Laser alignment of 4-silylpyridine at 2 GW/cm²

Treat 4-silylpyridine (SMILES [SiH3]c1ccncc1) as a rigid rotor with polarizabilities 17.27, 14.5 and 9.09 Å³ along its principal axes of inertia a, b and c (B3LYP/def2-SVPD), in a linearly polarized, nonresonant laser. With no angular momentum about the polarization, a state is a function of the polarization's direction n = (x, y, z) in that frame. In GHz, with L = −i n×∇ on the unit sphere, rounded rotational constants, a coupling of 0.3163 per Å³·GW/cm² and an isotropic shift dropped,

H = 5.64 L_x² + 1.47 L_y² + 1.18 L_z² − 5.17x² − 3.42y².

Ignoring nuclear spin, bound the ground level E, the distance δ to the lowest level that is odd under n → −n, and the alignment ⟨x²⟩. All claims are about this model, not about experiment.

Bounds, including derived ones, are rounded outwards (lower ones down, upper ones up). Percentages come from the printed numbers.

Write X = x², Y = y² and Z = z², so that X + Y + Z = 1. Since ‖(iL_x − w·yz)ψ‖² ≥ 0, L_x² ≥ w(Z − Y) − w²YZ for any real w, and cyclically for the other axes. The choices w = (−0.224, 0.96, −0.736) give

5.64 L_x² ≥ −1.26336(Z − Y) − 0.28299264YZ,
1.47 L_y² ≥ 1.4112(X − Z) − 1.354752ZX,
1.18 L_z² ≥ −0.86848(Y − X) − 0.63920128XY,

so H ≥ U ≈ −2.8903X − 3.0251Y − 2.6746Z − 0.283YZ − 1.3548ZX − 0.6392XY. A quadratic on a triangle is lowest at a corner, or at a stationary point of an edge or of the inside. The corners give −2.8903, −3.0251 and −2.6746, and the stationary points −3.1297 at (0.58, 0, 0.42), −3.1246 at (0.395, 0.605, 0) and −3.1373 at (0.478, 0.277, 0.246). Hence E ≥ −3.138, where the potential alone gives −5.17.

The table shows what each square is worth, with the other w's optimized again. If the w's add to zero, U is the local energy of the exponential of a quadratic form, as in Barta's method. Slack is the distance to the best upper bound below, −3.02766450, relative to the zero-point energy 2.14.

choice | bound | slack
all three free | −3.138 | 5.2%
sum zero: (−0.224, 0.96, −0.736) | −3.138 | 5.2%
without 5.64 L_x² | −3.403 | 18%
without 1.47 L_y² | −3.486 | 21%
without 1.18 L_z² | −3.396 | 17%

Here the third free parameter gains almost nothing over Barta's form.

From above, a constant has energy −8.59/3, so E ≤ −2.863, too high by 7.7% of the zero-point energy. To converge, keep the spherical harmonics of one parity up to degree J (Ritz's upper bound), and among the rest replace the potential by −5.17. That lowers H and leaves only degree J + 2 coupled, while higher degrees lie above 1.18(J + 4)(J + 5) − 5.17.

J (even, odd) | E | odd level | δ | time
0, 1 | [−3.08, −2.86] | [−1.214, −1.135] | [1.64, 1.95] | 9 ms
2, 3 | [−3.02772, −3.02698] | [−1.20327, −1.20314] | [1.82371, 1.82458] | 10 ms
4, 5 | [−3.02766496, −3.02766450] | [−1.203254646, −1.203254604] | [1.82440, 1.82442] | 10 ms

This passes the three squares at J = 0. Without the laser δ would be 2.65, so it is now 0.69 of that. E is concave in the coefficient 5.17 of −x², with slope −⟨x²⟩. It is at least −3.006905 at 5.12 and −3.048492 at 5.22, and at most −3.027664 midway. So (−3.006905 + 3.027664)/0.05 ≤ ⟨x²⟩ ≤ (−3.027664 + 3.048492)/0.05, and the a axis of 4-silylpyridine has 0.4151 ≤ ⟨x²⟩ ≤ 0.4166. The last Ritz state has means (0.416, 0.305, 0.279) for (X, Y, Z), uncertified.

Gaps and ratios use the printed bounds unless stated. Intermediate decimals and uncertified values are each rounded from full precision.